Electrons at fillings 1/5, 2/5 and 3/5 of graphene's N = 3 Landau level, between two metal gates

Spin-polarized electrons on the infinite plane are confined to graphene's N = 3 Landau level, with ν particles per flux quantum. Lengths are in magnetic lengths ℓ, and energies in e²/ℓ. Metal planes lie at distance 0.5 on both sides. The pair potential is v(r) = Σⱼ (−1)ʲ/√(r² + j²), summed over all integers j, with transform v̂(k) = 2π tanh(0.5k)/k. The level's form factor is F = 1 − (5/4)x + (1/4)x² − (1/96)x³, with x = k². We bound ε, the least interaction energy per particle less the uniform mean field, in this projected model.

Bounds are rounded outwards: lower ones and their terms down, and upper ones (the trial states' energies) up. Gaps and percentages come from the printed numbers.

The guiding centres Rⱼ have a structure factor s = ⟨|Σⱼ exp(ik·Rⱼ)|²⟩/N ≥ 0, averaged over angles and without the mean density's peak. Write x = k² and [f] = ∫s f exp(−x/2) dx. A particle has on average aₘ = 2ν − 2(−1)ᵐ + [Lₘ] ≥ 0 partners of relative angular momentum m, with Laguerre's Lₘ(x). The statistics make aₘ = 0 for even m. Pairs of holes can't be negative in number either, so aₘ ≥ 8 − 4/ν for odd m. With U = (1 − (5/4)x + (1/4)x² − (1/96)x³)² v̂/(4π), ε = ε₀ + [U]/2, where ε₀ = −½∫U exp(−x/2) dx = −0.09443, rounded down. Since s ≥ 0, any W ≤ U has [W] ≤ [U]. A certificate is a W whose moment the constraints bound from below. Interval arithmetic proves each inequality for all x > 0.

Those are the pair constraints. For three-fermion operators O, ⟨O†O + OO†⟩ ≥ 0 gives matrix conditions on the same unknowns. T2 is for a pair with odd m and a hole with angular momentum j about it, up to some m + j. Its diagonal is aₘ/4 + [ψ] ≥ 1, where ψ = 2(i!/(i + l)!) xˡ Lᵢ⁽ˡ⁾(x)² exp(−x/2), i = min(m, j) and l = |m − j|. T1 is for three particles, up to some total angular momentum, and starts with 3a₁ + a₃ ≥ 16 − 16/(3ν).

ν = 1/5.
W = 0.0541L₀ + 0.0241L₂ + 0.013L₃ + 0.0296L₄ + 0.0281L₅ + 0.0148L₆ + 0.0023L₇ = 0.166 − 0.451x + 0.792x²/2 − 0.7889x³/6 + 0.4726x⁴/24 − 0.1652x⁵/120 + 0.0309x⁶/720 − 0.0023x⁷/5040 ≤ U

x | 0.5 | 1.3 | 2 | 4.8 | 7 | 10.7 | 15
U | 0.04568 | 0.01148 | 0.07325 | 0.02801 | 0.1409 | 1.722 | 1.385
W | 0.02425 | 0.01141 | 0.06983 | 0.02750 | 0.1296 | 1.717 | 1.105

So [W] = 0.1584 − 0.332ν + 0.013a₃ + 0.0281a₅ + 0.0023a₇, and ε ≥ −0.09443 + 0.04600 = −0.04843.

ν = 2/5. Use T2 for m = 1 and j = 1, with ψ = 2(1 − x)² exp(−x/2). The optimum with pair constraints alone violates it, with a₁/4 + [ψ] = 0.757.
W = 0.0321L₀ + 0.0078L₁ + 0.0148L₂ + 0.0198L₄ + 0.022L₅ + 0.0119L₆ + 0.0013L₇ + 0.0312ψ = 0.1097 − 0.3071x + 0.5594x²/2 − 0.5827x³/6 + 0.3538x⁴/24 − 0.1207x⁵/120 + 0.021x⁶/720 − 0.0013x⁷/5040 + 0.0312ψ ≤ U

x | 0.5 | 1.2 | 2 | 4 | 5.5 | 7 | 12.9
U | 0.04568 | 0.00568 | 0.07325 | 0.08462 | 0.00037 | 0.1409 | 2.232
W | 0.02698 | 0.00565 | 0.06584 | 0.07617 | −4×10⁻⁶ | 0.1308 | 2.218

So [W] = 0.1262 − 0.2194ν + 0.022a₅ + 0.0013a₇ + 0.0312(a₁/4 + [ψ] − 1), and ε ≥ −0.09443 + 0.01922 = −0.07521.

ν = 3/5. Use T2 for m = 1 and j = 1, with ψ = 2(1 − x)² exp(−x/2). The optimum with pair constraints alone violates it, with a₁/4 + [ψ] = 0.838.
W = 0.0321L₀ + 0.0078L₁ + 0.0148L₂ + 0.0198L₄ + 0.022L₅ + 0.0119L₆ + 0.0013L₇ + 0.0312ψ = 0.1097 − 0.3071x + 0.5594x²/2 − 0.5827x³/6 + 0.3538x⁴/24 − 0.1207x⁵/120 + 0.021x⁶/720 − 0.0013x⁷/5040 + 0.0312ψ ≤ U

x | 0.5 | 1.2 | 2 | 4 | 5.5 | 7 | 12.9
U | 0.04568 | 0.00568 | 0.07325 | 0.08462 | 0.00037 | 0.1409 | 2.232
W | 0.02698 | 0.00565 | 0.06584 | 0.07617 | −4×10⁻⁶ | 0.1308 | 2.218

So [W] ≥ 0.02562 + 0.022(a₅ − 4/3) + 0.0013(a₇ − 4/3) + 0.0312(a₁/4 + [ψ] − 1), and ε ≥ −0.09443 + 0.01281 = −0.08162.

Upper bounds come from Hartree–Fock states. Uniform occupation gives νε₀, and each density wave adds its direct energy less its exchange. Laughlin's 1/p state has aₘ = 0 for m < p, so its energy is at most the largest that the constraints then allow. Two crystals that converged poorly are left out.

State | ν = 1/5 | ν = 2/5 | ν = 3/5
uniform occupation | −0.0188 | −0.0377 | −0.0566
stripes | −0.0345 (period 6.1) | −0.0565 (period 6.7) | −0.0691 (period 6.7)
triangular Wigner crystal | −0.0322 | – | –
triangular crystal of 2-particle bubbles | −0.0406 | −0.0473 | −0.0630 (of holes)
triangular crystal of 3-particle bubbles | −0.0323 | −0.0567 | −0.0693 (of holes)
triangular crystal of 4-particle bubbles | −0.0204 | −0.0556 | −0.0685 (of holes)
Laughlin fluid | 0.0183 (1/5) | – | –
triangular crystal of 5-particle bubbles | – | −0.0516 | −0.0659 (of holes)
domains of Laughlin's 1/3 and 2/3 | – | −0.0080 | −0.0368

Optimized lower bounds follow, first from the pair constraints up to a given m, and last with one group of them left out.

Constraints | ν = 1/5 | ν = 2/5 | ν = 3/5 | Time
s ≥ 0 alone | −0.0945 | −0.0945 | −0.0945 | –
m ≤ 1 | −0.0945 | −0.0945 | −0.0945 | 0.1 s
m ≤ 3 | −0.0945 | −0.0945 | −0.0945 | 0.09 s
m ≤ 5 | −0.0775 | −0.0886 | −0.0906 | 0.06 s
m ≤ 7 | −0.0482 | −0.0778 | −0.0834 | 0.07 s
m ≤ 11 | −0.0478 | −0.0764 | −0.0824 | 0.1 s
m ≤ 15 | −0.0477 | −0.0764 | −0.0824 | 0.1 s
m ≤ 19 | −0.0476 | −0.0764 | −0.0824 | 0.2 s
pairs and T1 to 15 | −0.0476 | −0.0732 | −0.0803 | 0.2 s
pairs and T2 to 4 | −0.0476 | −0.0743 | −0.0810 | 0.2 s
pairs and T2 to 10 | −0.0472 | −0.0708 | −0.0787 | 0.6 s
pairs and T1 to 15 and T2 to 16 | −0.0467 | −0.0687 | −0.0773 | 1.2 s
m ≤ 19 without the statistics' zeros | −0.0476 | −0.0773 | −0.0830 | –
m ≤ 19 without aₘ ≥ 0 | −0.0928 | −0.0932 | −0.0824 | –
m ≤ 19 without hole pairs | – | – | −0.0936 | –

With gaps relative to the best trial state's gain over uniform occupation:
At ν = 1/5, −0.0467 ≤ ε ≤ −0.0406 (28%); T1 and T2 close 13% of the gap that pairs leave.
At ν = 2/5, −0.0687 ≤ ε ≤ −0.0567 (63%); T1 and T2 close 39% of the gap that pairs leave.
At ν = 3/5, −0.0773 ≤ ε ≤ −0.0693 (63%); T1 and T2 close 39% of the gap that pairs leave.

The first amplitudes at the relaxations' optima are uncertified, and 0 means under 0.0005.

m | 1 | 3 | 5 | 7
pseudopotential Vₘ | 0.0158 | 0.0227 | 0.0337 | 0.00495
ν = 1/5: aₘ with pair constraints | 0.07 | 0 | 0 | 0
with T1 and T2 | 0.28 | 0 | 0 | 0
in the best trial state | 1.00 | 0.004 | 0.04 | 0.20
ν = 2/5: aₘ with pair constraints | 1.98 | 0.04 | 0 | 2.71
with T1 and T2 | 1.59 | 0.83 | 0.11 | 2.85
in the best trial state | 1.54 | 0.87 | 1.00 | 1.50
ν = 3/5: aₘ with pair constraints | 2.66 | 1.36 | 1.33 | 3.14
with T1 and T2 | 2.39 | 1.89 | 1.41 | 3.24
in the best trial state | 2.36 | 1.91 | 2.00 | 2.33